Bounds on BeH₄⁶⁺ (centred square, R = 2.5 bohr) carried over from other molecules

Two electrons move in the continuum around fixed nuclei: H(1), H(2), H(3) and H(4) go round a square, at a distance R from Be at its centre, where R = 2.5. In atomic units Ĥ = h₁ + h₂ + 1/r₁₂, with h = −∇²/2 − 4/r_Be − 1/r_H(1) − 1/r_H(2) − 1/r_H(3) − 1/r_H(4). Energies omit the nuclear repulsion, 4·4/2.5 + 4·1/3.536 + 2·1/5 ≈ 7.931. The point group is D4h, with Be at (0, 0, 0) and H(1) at (2.50, 0, 0) and the others placed by symmetry. How well do certified results for other charges and sizes bound the energy E of its lowest singlet and triplet, with no new integral?

Bounds are rounded outwards (lower ones down, upper ones up), with L/κ and its weighted sum rounded down. Percentages come from the printed numbers.

Let another molecule have the certified lower bound L, and fit on some of these centres when enlarged κ times. Scaling gives κT − ΣZ/r + 1/r₁₂ ≥ L/κ with its charges Z, where T is the kinetic energy. Averaging over equivalent placings shares those charges out. From a library of solved molecules of comparable charge and size, a linear program picks some, with weights w that use no more repulsion than Ĥ has (Σw ≤ 1), and leave a share t = 1 − Σwκ ≥ 0 of T. If charges totalling z are missing once w is rounded down, they and tT are bounded like a hydrogenic atom, which costs z²/t for singlets and 5z²/(8t) for triplets. Then E is at least Σ wL/κ less that cost. Each row names a molecule, its charges and the centres that it is put on, and κ is the first two centres' distance here over that in the molecule (rounded up if irrational). The linear program is run with molecules of up to two, four and then five centres, and a run is left out if it closes under a tenth of the remaining gap to the direct upper bound below.

singlets of diatomics | L | κ | Z at Be | Z at H(1) | L/κ | w
Be₂⁶⁺ (4, 4) on Be, H(1) | −18.805 | 2.5/2.5 = 1 | 4 | 1 | −18.805 | 1
weighted sum |  | 1 | 4 | 1 | −18.8050 | 1

No charge is missing, so E ≥ −18.8050. From above, the library's best singlet trial function for this shape, that of LiH₄⁵⁺ (3, 1, 1, 1, 1) on Be, H(1), H(2), H(3), H(4), with κ = 1, has T ≤ 7.275, 1/r₁₂ ≤ 1.567 and Σ1/r ≥ 5.373 at Be and 0.800 at H(1)/H(2)/H(3)/H(4), so E ≤ 7.275 + (1.567 − 4·5.373 − 4·0.800) ≤ −15.850.

triplets of diatomics | L | κ | Z at Be | Z at H(1) | L/κ | w
Be₂⁶⁺ (4, 4) on Be, H(1) | −18.805 | 2.5/2.5 = 1 | 4 | 1 | −18.805 | 1
weighted sum |  | 1 | 4 | 1 | −18.8050 | 1

No charge is missing, so E ≥ −18.8050.

triplets of up to five centres | L | κ | Z at Be | Z at H(1) | L/κ | w
BLi⁶⁺ (5, 3) on Be, H(1) | −19.815 | 2.5/2.5 = 1 | 5 | 0.75 | −19.815 | 2/3
He₃H₂⁶⁺ (2, 2, 1, 2, 1) on Be, H(1), H(2), H(3), H(4) | −7.820 | 2.5/2.5 = 1 | 2 | 1.5 | −7.820 | 1/3
weighted sum |  | 1 | 4 | 1 | −15.8167 | 1

No charge is missing, so E ≥ −15.8167. From above, the library's best triplet trial function for this shape, that of LiH₄⁵⁺ (3, 1, 1, 1, 1) on Be, H(1), H(2), H(3), H(4), with κ = 1, has T ≤ 5.428, 1/r₁₂ ≤ 0.503 and Σ1/r ≥ 3.614 at Be and 0.855 at H(1)/H(2)/H(3)/H(4), so E ≤ 5.428 + (0.503 − 4·3.614 − 4·0.855) ≤ −11.945.

Solving this system directly shows the losses. In brackets is each bound's distance from the direct upper bound, relative to the ionization energy (the ion's ground energy, from a separate trial function, less this level's upper bound: −9.600 + 16.855 = 7.255 for ¹A₁g, −9.600 + 12.532 = 2.932 for ³A₁g):

spin | direct enclosure | direct, without electron repulsion | carried lower bounds | carried upper bound
singlet | [−16.85570392, −16.85570093] | −19.204 (32%) | −18.8050 (27%) | −15.850 (14%)
triplet | [−12.532218, −12.532111] | −13.260 (25%) | −18.8050 (214%), −15.8167 (112%) | −11.945 (20%)

The carried bounds alone put the triplet at least 0.0333 above the singlet.